Certified correlations of a spin-(1, 1, ½, ½) Heisenberg strip with four sites, two triangles and one pendant spin per cell

Each cell n ∈ ℤ has spins aₙ, bₙ, cₙ and dₙ of lengths 1, 1, ½ and ½ (ħ = 1), and

H = Σₙ [1.5 (aₙ·bₙ + bₙ·cₙ) + aₙ·cₙ + aₙ·aₙ₊₁ + bₙ·dₙ + cₙ·aₙ₊₁].

Bound the mean of O = aₙ·aₙ₊₁, averaged over n, in every ground state, and then other correlations.

Bounds, including those on probabilities, are rounded outwards (lower ones down, upper ones up). Widths and probabilities come from the printed bounds.

The spectrum of O runs from −2 to 1. A matrix-product state of bond dimension χ = 48 has energy at most U = −5.1096 per cell. A ground state of H is a trial state for H + tΣₙO, so if that operator's energy is at least L(t), then t⟨O⟩ ≥ L(t) − U.

For t = −1, that operator is the sum of the translates of

K = 1.5 a₁·b₁ + a₁·c₁ + 1.5 b₁·c₁ + b₁·d₁ + c₁·a₂.

The lowest sectors of K begin at −4.5052 for total spin 0, −4.490 for 1 and −3.503 for 2. The lowest is a root of 32λ³ + 208λ² + 310λ + 101. So ⟨O⟩ ≤ (−4.506 + 5.1096)/(−1) ≤ −0.603.

Averaged over translations, any state's density matrix on the consecutive sites c₁, d₁, a₂, b₂, c₂, d₂, a₃, b₃, c₃ (written c₁…c₃) has equal marginals on its first and last five spins. Minimizing the energy over all such matrices, at round values of t picked with hindsight from the optimization below, gives:

t | L(t) | ⟨O⟩
−2 | −4.789 | ≤ −0.160
−1 | −4.385 | ≤ −0.724
−0.5 | −4.794 | ≤ −0.631
1 | −7.134 | ≥ −2.025
2 | −8.950 | ≥ −1.921
5 | −14.729 | ≥ −1.924

With t optimized for each side, and shown rounded, the interval closes as follows. Each row rests on separate certificates, which are not printed. Widths are fractions of the operator's spectral range.

best cluster tried of each length, by L(0) | L(0) | best t (lower, upper) | ⟨O⟩ | width | time
a₁…a₂ | −5.898 | 7.8, −1.012 | −1.965 to −0.610 | 45% | 0.09 s
a₁…b₂ | −5.558 | 3.5, −0.8775 | −1.925 to −0.724 | 40% | 0.2 s
d₁…b₃ | −5.549 | 3.47, −0.84 | −1.925 to −0.734 | 40% | 0.4 s
a₁…d₂ | −5.548 | 3.46, −0.864 | −1.925 to −0.742 | 39% | 1 s
c₁…c₃ | −5.481 | 2.86, −0.8005 | −1.911 to −0.770 | 38% | 2 s

Without any U, c₁…c₃ allows −2 to 1; with U = −3.74999 (χ = 1), −2 to 0.480; with U = −4.631 (χ = 2), −1.997 to −0.246; with U = −4.994 (χ = 4), −1.946 to −0.631.

The same method bounds other means. The last two columns, from the density matrix that gives L(0) and from the trial state, are uncertified.

operator | spectral range | proved on c₁…c₃ | width | at L(0) | trial state
aₙ·bₙ | 3 | −1.645 to −0.493 | 38% | −1.188 | −1.300
aₙ·cₙ | 1.5 | 0.071 to 0.5 | 29% | 0.441 | 0.444
aₙ·aₙ₊₁ | 3 | −1.911 to −0.770 | 38% | −1.512 | −1.039
bₙ·cₙ | 1.5 | −1 to −0.357 | 43% | −0.859 | −0.774
bₙ·dₙ | 1.5 | −1 to −0.209 | 53% | −0.821 | −0.795
cₙ·aₙ₊₁ | 1.5 | −0.885 to −0.099 | 52% | −0.517 | −0.608
(aₙ·bₙ)² | 3 | 1.487 to 3.027 | 51% | 2.187 | 2.331
cₙ·dₙ | 1 | −0.022 to 0.25 | 27% | 0.242 | 0.236
dₙ·aₙ₊₁ | 1.5 | −0.811 to 0.047 | 57% | −0.461 | −0.433

These averages over n have consequences. The term aₙ·cₙ has a positive mean energy, at least 0.071. The spins bₙ and cₙ add up to ½ with mean probability 57.1 to 100.0%. The spins bₙ and dₙ add up to ½ with mean probability 47.2 to 100.0%. The spins cₙ and aₙ₊₁ add up to ½ with mean probability 39.9 to 92.4%. The signs of ⟨cₙ·dₙ⟩ and ⟨dₙ·aₙ₊₁⟩ stay open.